Keeping one direction of a positive remainder for a sech-type well on the line

(a) A particle on the line has H = −d²/dx² + V with V = sech²x − 8 sech⁴x (ħ²/2m = 1). E₀ is its lowest energy. Compare V with a solvable potential, then improve that bound by the Cauchy–Schwarz inequality.
(b) As in (a), with V = sech²x − 12 sech⁴x.
(c) As in (a), with V = sech²x − 60 sech⁴x.

Bounds are rounded outwards (lower ones down, upper ones up). Percentages come from the rounded numbers as printed.

(a) The ground state has no node, so work among even states. Put y = sech²x ∈ (0, 1], so that y′ = −2y tanh x, tanh²x = 1 − y and V = y − 8y².

With the Pöschl–Teller potential V₀ = −12y, H₀ has levels eₙ = −(3 − 2n)² for n < 3/2, and a continuum from 0. It has φ = sech³x at energy e₀ = −9 and a gap Δ = 8 above it. The remainder P = V − V₀ is nonnegative,
  V − V₀ = 13y − 8y² = y(13 − 8y) ≥ 0
and dropping it gives E₀ ≥ −9.

Keep instead P ≥ |Pφ⟩⟨Pφ|/⟨P⟩ and H₀ ≥ e₀ + Δ(1 − |φ⟩⟨φ|). Their sum exceeds e₀ by at least the lower eigenvalue δ of a 2 × 2 matrix on the span of φ and Pφ, with trace Δ + ⟨P²⟩/⟨P⟩ and determinant Δ⟨P⟩. Averaging over the normalized φ², ⟨yⁿ⁺¹⟩/⟨yⁿ⟩ = 2(n + 3)/(2n + 7), so ⟨y⟩ = 6/7, ⟨y²⟩ = 16/21, ⟨y³⟩ = 160/231 and ⟨y⁴⟩ = 640/1001. Then
  ⟨P⟩ = ⟨13y − 8y²⟩ = 78/7 − 128/21 = 106/21
  ⟨P²⟩ = ⟨169y² − 208y³ + 64y⁴⟩ = 2704/21 − 33280/231 + 40960/1001 = 6992/273
  trace = 8 + (6992/273)/(106/21) = 9008/689 and determinant = 848/21
so E₀ ≥ −9 + δ = −9 + 4504/689 − √((4504/689)² − 848/21) > −3.9965. From above, φ itself gives E₀ ≤ −9 + 106/21 = −83/21 < −3.9523.

Take ψ = (1 + 2y)φ with φ = (sech x)^(3/2), so that ψ′/φ = (−3/2 − 7y) tanh x. Averaging over the normalized φ², ⟨yⁿ⁺¹⟩/⟨yⁿ⟩ = (2n + 3)/(2(n + 2)), so ⟨y⟩ = 3/4, ⟨y²⟩ = 5/8, ⟨y³⟩ = 35/64 and ⟨y⁴⟩ = 63/128. Then
  norm = ⟨1 + 4y + 4y²⟩ = 1 + 3 + 5/2 = 13/2
  kinetic = ⟨9/4 + 75y/4 + 28y² − 49y³⟩ = 9/4 + 225/16 + 35/2 − 1715/64 = 449/64
  potential = ⟨y − 4y² − 28y³ − 32y⁴⟩ = 3/4 − 5/2 − 245/16 − 63/4 = −525/16
and E₀ ≤ (449/64 − 525/16)/(13/2) = −127/32 < −3.9687.

So −3.9965 ≤ E₀ ≤ −3.9687, a gap of 0.92% of the zero-point energy (3.03). Numerically (uncertified) E₀ ≈ −3.97075. On the same scale the lower bounds −9.0000 and −3.9965 miss it by 166% and 0.85%, and the upper bounds −3.9523 and −3.9687 by 0.61% and 0.068%. The projection recovers 99.5% of what dropping P lost.

(b) Put y = sech²x ∈ (0, 1], so that y′ = −2y tanh x, tanh²x = 1 − y and V = y − 12y².

With the Pöschl–Teller potential V₀ = −63y/4, H₀ has levels eₙ = −(7/2 − 2n)² for n < 7/4, and a continuum from 0. It has φ = (sech x)^(7/2) at energy e₀ = −49/4 and a gap Δ = 10 above it. The remainder P = V − V₀ is nonnegative,
  V − V₀ = 67y/4 − 12y² = y(67/4 − 12y) ≥ 0
and dropping it gives E₀ ≥ −49/4.

Averaging over the normalized φ², ⟨yⁿ⁺¹⟩/⟨yⁿ⟩ = (2n + 7)/(2(n + 4)), so ⟨y⟩ = 7/8, ⟨y²⟩ = 63/80, ⟨y³⟩ = 231/320 and ⟨y⁴⟩ = 429/640. Then
  ⟨P⟩ = ⟨67y/4 − 12y²⟩ = 469/32 − 189/20 = 833/160
  ⟨P²⟩ = ⟨4489y²/16 − 402y³ + 144y⁴⟩ = 282807/1280 − 46431/160 + 3861/40 = 34911/1280
  trace = 10 + (34911/1280)/(833/160) = 101551/6664 and determinant = 833/16
so E₀ ≥ −49/4 + δ = −49/4 + 101551/13328 − √((101551/13328)² − 833/16) > −7.0786. From above, φ itself gives E₀ ≤ −49/4 + 833/160 = −1127/160 < −7.0437.

Take ψ = (1 + 2y)φ with φ = (sech x)^(5/2), so that ψ′/φ = (−5/2 − 9y) tanh x. Averaging over the normalized φ², ⟨yⁿ⁺¹⟩/⟨yⁿ⟩ = (2n + 5)/(2(n + 3)), so ⟨y⟩ = 5/6, ⟨y²⟩ = 35/48, ⟨y³⟩ = 21/32 and ⟨y⁴⟩ = 77/128. Then
  norm = ⟨1 + 4y + 4y²⟩ = 1 + 10/3 + 35/12 = 29/4
  kinetic = ⟨25/4 + 155y/4 + 36y² − 81y³⟩ = 25/4 + 775/24 + 105/4 − 1701/32 = 1117/96
  potential = ⟨y − 8y² − 44y³ − 48y⁴⟩ = 5/6 − 35/6 − 231/8 − 231/8 = −251/4
and E₀ ≤ (1117/96 − 251/4)/(29/4) = −4907/696 < −7.0502.

So −7.0786 ≤ E₀ ≤ −7.0502, a gap of 0.72% of the zero-point energy (3.95). Numerically (uncertified) E₀ ≈ −7.05149. On the same scale the lower bounds −12.2500 and −7.0786 miss it by 132% and 0.69%, and the upper bounds −7.0437 and −7.0502 by 0.20% and 0.033%. The projection recovers 99.5% of what dropping P lost.

(c) Put y = sech²x ∈ (0, 1], so that y′ = −2y tanh x, tanh²x = 1 − y and V = y − 60y².

With the Pöschl–Teller potential V₀ = −56y, H₀ has levels eₙ = −(7 − 2n)² for n < 7/2, and a continuum from 0. It has φ = sech⁷x at energy e₀ = −49 and a gap Δ = 24 above it. The remainder P = V − V₀ + 3 is nonnegative,
  V − V₀ + 3 = 3 + 57y − 60y² = (1 − y)(3 + 60y) ≥ 0
and dropping it gives E₀ ≥ −49 − 3 = −52.

Averaging over the normalized φ², ⟨yⁿ⁺¹⟩/⟨yⁿ⟩ = 2(n + 7)/(2n + 15), so ⟨y⟩ = 14/15, ⟨y²⟩ = 224/255, ⟨y³⟩ = 1344/1615 and ⟨y⁴⟩ = 256/323. Then
  ⟨P⟩ = ⟨3 + 57y − 60y²⟩ = 3 + 266/5 − 896/17 = 297/85
  ⟨P²⟩ = ⟨9 + 342y + 2889y² − 6840y³ + 3600y⁴⟩ = 9 + 1596/5 + 215712/85 − 96768/17 + 921600/323 = 43611/1615
  trace = 24 + (43611/1615)/(297/85) = 59681/1881 and determinant = 7128/85
so E₀ ≥ −52 + δ = −52 + 59681/3762 − √((59681/3762)² − 7128/85) > −49.091. From above, φ itself gives E₀ ≤ −52 + 297/85 = −4123/85 < −48.505.

The state ψ = (sech x)^a has ⟨yⁿ⁺¹⟩/⟨yⁿ⟩ = 2(a + n)/(2a + 2n + 1), and kinetic energy a²/(2a + 1). So ⟨H⟩ = a²/(2a + 1) + 2a/(2a + 1) − 240a(a + 1)/((2a + 1)(2a + 3)), which has a minimum near a = 9.69, and a = 10 gives E₀ ≤ 100/21 + 20/21 − 8800/161 = −7880/161 < −48.944.

So −49.091 ≤ E₀ ≤ −48.944, a gap of 1.5% of the zero-point energy (10.0). Numerically (uncertified) E₀ ≈ −48.9520. On the same scale the lower bounds −52.000 and −49.091 miss it by 30% and 1.4%, and the upper bounds −48.505 and −48.944 by 4.5% and 0.080%. The projection recovers 95% of what dropping P lost.